Lehmann's bounds on two ¹A₁ levels of H₅³⁺ (square pyramid, R = 3 bohr)

Two electrons move in the continuum around fixed nuclei: H(1) is the apex of a square pyramid with every edge R, and H(2), H(3), H(4) and H(5) go round its base, where R = 3. In atomic units Ĥ = h₁ + h₂ + 1/r₁₂, with h = −∇²/2 − 1/r_H(1) − 1/r_H(2) − 1/r_H(3) − 1/r_H(4) − 1/r_H(5). Energies omit the nuclear repulsion, 8·1/3 + 2·1/4.243 ≈ 3.138. The point group is C4v, with H(1) at (0, 0, 1.70) and H(2) at (2.12, 0, −0.42) and the others placed by symmetry. In the sector ¹A₁ (totally symmetric), the levels are E₀ ≤ E₁ ≤ …, with each multiplet counted once. Enclose the lowest few together.

Energy bounds are rounded outwards (lower ones and ρ down, upper ones up), and certified gaps are rounded up. The height above E₀ and its percentage come from the printed bounds.

The states of h below −0.6 are counted by the eigenvalues above 1 of its Birman–Schwinger kernel. Expanding that in 1425 Sturmians, with a bound on the rest, shows that eigenvalue number 27 is at most 0.965, so there are only 26: 8×a₁ + 6×e + 3×b₁ + 3×b₂. Gaussian orbitals |i⟩ approximate those, and 2×a₁ + e more allow for correlation. Bounds on their residuals prove h ≥ Σ eᵢ|i⟩⟨i| − 0.6(1 − P), where P projects on all 30. These are the main ones used below, with their radius about the centre of charge, their mean inverse distance from each kind of centre (which shows where they sit) and their e:

orbital | √⟨r²⟩ | ⟨1/r_H(1)⟩ | ⟨1/r_H(2)⟩ | e
1a₁ | 1.93 | 0.62 | 0.46 | −2.0481
1e | 2.39 | 0.36 | 0.51 | −1.7030
2a₁ | 2.29 | 0.89 | 0.39 | −1.6348
1b₁ | 2.64 | 0.33 | 0.54 | −1.4565
3a₁ | 3.0 | 0.36 | 0.37 | −1.1735
4a₁ | 3.3 | 0.39 | 0.32 | −1.0726

Without repulsion a configuration has its bare energy, the sum of its e. A state with an electron outside P is only known to lie above −2.0481 − 0.6 = −2.6481, a ceiling on every bound from these orbitals. Bazley's projection restores part of the repulsion: by Cauchy–Schwarz, 1/r₁₂ is at least the operator that is (Q r₁₂ Q)⁻¹ on a set Q of configurations and 0 elsewhere, so that replacement lowers every level.

Alone in Q, a configuration is lifted by 1/⟨r₁₂⟩, which is less than its true ⟨1/r₁₂⟩, while the others stay at their bare energies. The lowest few are:

sector | configuration | bare | ⟨r₁₂⟩ | bare + 1/⟨r₁₂⟩ | ⟨1/r₁₂⟩
¹A₁ | (1a₁)² | −2.0481 − 2.0481 = −4.0962 | 2.501 | −3.70 | 0.510
¹A₁ | 1a₁ 2a₁ | −2.0481 − 1.6348 = −3.6829 | 2.346 | −3.26 | 0.579
¹A₁ | (1e)² | −1.7030 − 1.7030 = −3.4060 | 2.988 | −3.07 | 0.506
¹A₁ | (2a₁)² | −1.6348 − 1.6348 = −3.2696 | 2.797 | −2.91 | 0.517
¹A₁ | 1a₁ 3a₁ | −2.0481 − 1.1735 = −3.2216 | 3.208 | −2.91 | 0.428
¹A₁ | 1a₁ 4a₁ | −2.0481 − 1.0726 = −3.1207 | 3.538 | −2.84 | 0.378
¹A₁ | (1b₁)² | −1.4565 − 1.4565 = −2.9130 | 3.394 | −2.62 | 0.420

That projection supplies a ρ ≤ Eₙ. Take the lowest n Ritz functions ψ of K correlated Gaussians, with upper bounds λ and residuals r = (Ĥ − λ)ψ. If their matrix of (Ĥ − x)(Ĥ − ρ) has k negative eigenvalues, then at least k levels lie between x and ρ, so Eₙ₋ₖ > x. That is Lehmann's bound. Even with half its kinetic energy, h is certified to stay above −2.7. So with T the electrons' kinetic energy and any s > 0, Ĥ + c ≥ (T + s)/2 for c = 5.4 + s/2. Dividing the product by Ĥ + c gives a weighted bound, in which (ρ + c)μ takes the place of ‖r‖² when x is near λ, for a certified μ ≥ 2⟨r|(T + s)⁻¹|r⟩. For comparison, "one by one" estimates the gap from applying that to single functions from the top down, each taking as its ρ the better of the result for the level above and Bazley's bound on it.

¹A₁ has 10·11/2 (a₁⊗a₁) + 7·8/2 (e⊗e) + 3·4/2 (b₁⊗b₁) + 3·4/2 (b₂⊗b₂) = 95 configurations. With Q made from the lowest orbitals:

orbitals | size of Q | E₀ ≥ | E₁ ≥ | E₂ ≥
1 | 1 | −3.6964 | −3.6829 | −3.4060
3 | 2 | −3.6868 | −3.6829 | −3.2696
4 | 4 | −3.6817 | −3.2568 | −3.2216
5 | 5 | −3.6809 | −3.2568 | −3.2216
7 | 9 | −3.6740 | −3.2537 | −3.1207
12 | 18 | −3.6681 | −3.2477 | −3.0046
17 | 35 | −3.6664 | −3.2415 | −3.0012
26 | 69 | −3.6647 | −3.2393 | −2.9990
27 | 78 | −3.6639 | −3.2389 | −2.9979
30 | 95 | −3.6628 | −3.2369 | −2.9972

Take n = 2, ρ = −2.998, s = 1 and c = 5.9. In brackets is each Ritz value's gap to its weighted lower bound, with both rounded outwards:

K | λ₀ | λ₁ | seconds
4 | −3.615 (0.602) | −3.162 (0.695) | 0.6
8 | −3.635 (0.166) | −3.198 (0.458) | 1.1
16 | −3.649 (0.036) | −3.213 (0.155) | 3.2
32 | −3.6525 (0.0076) | −3.218 (0.034) | 8.3
64 | −3.6531 (0.0016) | −3.2196 (0.0062) | 28
128 | −3.65322 (0.00019) | −3.21982 (0.00086) | 100

At K = 128, the certified gaps compare with the estimates from the matrix's diagonal alone:

level | ‖r‖²/(ρ − λ) | unweighted gap | μ(ρ + c)/(ρ − λ) | weighted gap | one by one
E₀ | 0.0294/0.65522 ≈ 0.045 | 0.046 | 4.12×10⁻⁵·2.902/0.65522 ≈ 0.00018 | 0.00019 | 0.00026
E₁ | 0.0416/0.22182 ≈ 0.19 | 0.19 | 6.51×10⁻⁵·2.902/0.22182 ≈ 0.00085 | 0.00086 | 0.00085

level | leading configurations (uncertified) | best enclosure | height above E₀
E₀ | (1a₁)² 93% | [−3.65341, −3.65322] | —
E₁ | 1a₁ 2a₁ 77%, (2a₁)² 9% | [−3.22068, −3.21982] | [0.43254, 0.43359] (±0.12%)